Ground-state energy of soft matter in the plane with the flat-topped repulsion exp(−(r/1.3)⁴)

Identical classical particles lie in the plane at mean density 1, with the pair energy v(r) = exp(−(r/1.3)⁴). They may coincide. Bound e₀, the infimum of the energy per particle e over all periodic configurations, with any cell and any number of particles in it.

Bounds are rounded outwards (lower ones down, upper ones up). Unless stated otherwise, gaps come from the printed bounds, and shares of the gap are rounded so that they add up.

Poisson summation gives, for any smooth and rapidly falling radial h,
e = [ĥ(0) − h(0)]/2 + ½ Σ n (v − h)(r) + ½ Σ m ĥ(k),
where n is the mean number of partners at distance r, m ≥ 0 is the Bragg intensity at |k| > 0 (1 for each reciprocal vector of a lattice), and transforms use exp(−2πik·x). The first term is Cohn and Kumar's bound if h ≤ v and ĥ ≥ 0. Numerically v̂(0) = 4.705, and v̂ dips to −0.27 at k = 0.63, so h = v isn't allowed. The triangular crystal has its first Bragg shell at 1.075, and putting that at the dip would take (1.075/0.63)² = 2.9 particles per site.

The best trial crystal from a wider scan, and four of its rivals, with each pair on a site costing v(0) = 1. Both v and e use the unrounded r, and e covers all shells, with the tail bounded.
crystal | per site | first three r (n) on other sites | v(r) | e, at most
triangular | 3 | 1.861 (18), 3.224 (18), 3.722 (18) | 0.0150, <10⁻¹², <10⁻¹² | 1.1348
square | 3 | 1.732 (12), 2.449 (12), 3.464 (12) | 0.0428, 3.36×10⁻⁶, <10⁻¹² | 1.257
triangular | 2 | 1.52 (12), 2.632 (12), 3.039 (12) | 0.155, 5.0×10⁻⁸, <10⁻¹² | 1.428
square | 2 | 1.414 (8), 2 (8), 2.828 (8) | 0.246, 0.00369, 1.9×10⁻¹⁰ | 1.501
triangular | 4 | 2.149 (24), 3.722 (24), 4.298 (24) | 0.000570, <10⁻¹², <10⁻¹² | 1.507
Thick alternating slabs of two crystals do better: triangular with 3 per site (volume 0.99 per particle, e ≤ 1.146505) and triangular with 2 per site (volume 1.3 per particle, e ≤ 0.755622). The lever rule gives them 30/31 and 1/31 of the particles, so e₀ ≤ 1.1339.

A certificate of degree 3. With x = 0.3πr² and y = πk²/0.3, the transform takes x, x², x³ times e⁻ˣ to 1 − y, 2 − 4y + y², 6 − 18y + 9y² − y³ times 0.3^(−1) e⁻ʸ. So
h = (0.999 + 0.132x + 0.0276x² − 0.0396x³) e⁻ˣ has
ĥ = 0.3^(−1) (0.9486 + 0.4704y − 0.3288y² + 0.0396y³) e⁻ʸ.
Interval arithmetic proves h ≤ v and ĥ ≥ 0. It's nearly tight at r = 0 (v = 1.000, h = 0.9990), r = 1.79 (v = 0.02747, h = 0.02728) and k = 0.67 (ĥ = 0.00023). With ĥ(0) = 3.1620 it gives e₀ ≥ 1.081.

Higher degrees, verified in the same way, with the best of five widths. Gaps are relative to the upper bound. The shells (uncertified) are the first with a weight over 0.001 in the relaxed optimum, the cheapest n, m ≥ 0 that obey Poisson's formula to that degree. No configuration need have them.
degree | x/πr² | r (n) | k (m) | lower bound | gap | seconds (for that width)
3 | 0.3 | 0 (1.69), 1.788 (17.4) | 0.67 (6.77) | 1.0848 | 4.3% | 0.03
7 | 0.3 | 0 (1.78), 1.794 (16.8), 3.225 (27.6) | 0.646 (6.05), 1.191 (14.9) | 1.1132 | 1.8% | 0.06
15 | 0.25 | 0 (1.79), 1.794 (16.7), 3.111 (17.1) | 0.644 (6), 1.118 (6.24) | 1.1160 | 1.6% | 0.1
27 | 0.5 | 0 (1.79), 1.794 (16.7), 3.106 (16.7) | 0.644 (6), 1.115 (6) | 1.1160 | 1.6% | 0.2
Degree 41 gave no better verified bound. So 1.1160 ≤ e₀ ≤ 1.1339.

The gap, from unrounded values, shell by shell in the best trial state (within a slab, m is multiplied by its density):
crystal, per site | shell | n or m | share of gap
triangular, 3 | r = 0 | 2 | under 0.1%
triangular, 3 | r = 1.852 | 18 | 45.2%
triangular, 3 | k = 0.624 | 6.06 | 27.8%
triangular, 3 | k = 1.08 | 6.06 | 1.8%
triangular, 2 | r = 0 | 1 | under 0.1%
triangular, 2 | r = 1.733 | 12 | 1.5%
triangular, 2 | k = 0.666 | 4.62 | 0.6%
triangular, 2 | k = 1.154 | 4.62 | under 0.1%
The density difference between the slabs, which is intensity near k = 0, supplies 21.1%. Farther shells supply 2.0%.

The last h also proves e₀ ≥ 1.616ρ − 0.5 at every density ρ. If no two particles are closer than r₀, h ≤ v is only needed beyond it, and degree 41 gives e ≥ 1.1181 for r₀ = 0.05, e ≥ 1.1244 for r₀ = 0.1 and e ≥ 1.1640 for r₀ = 0.2. So no configuration that keeps all particles 0.2 apart can reach e₀.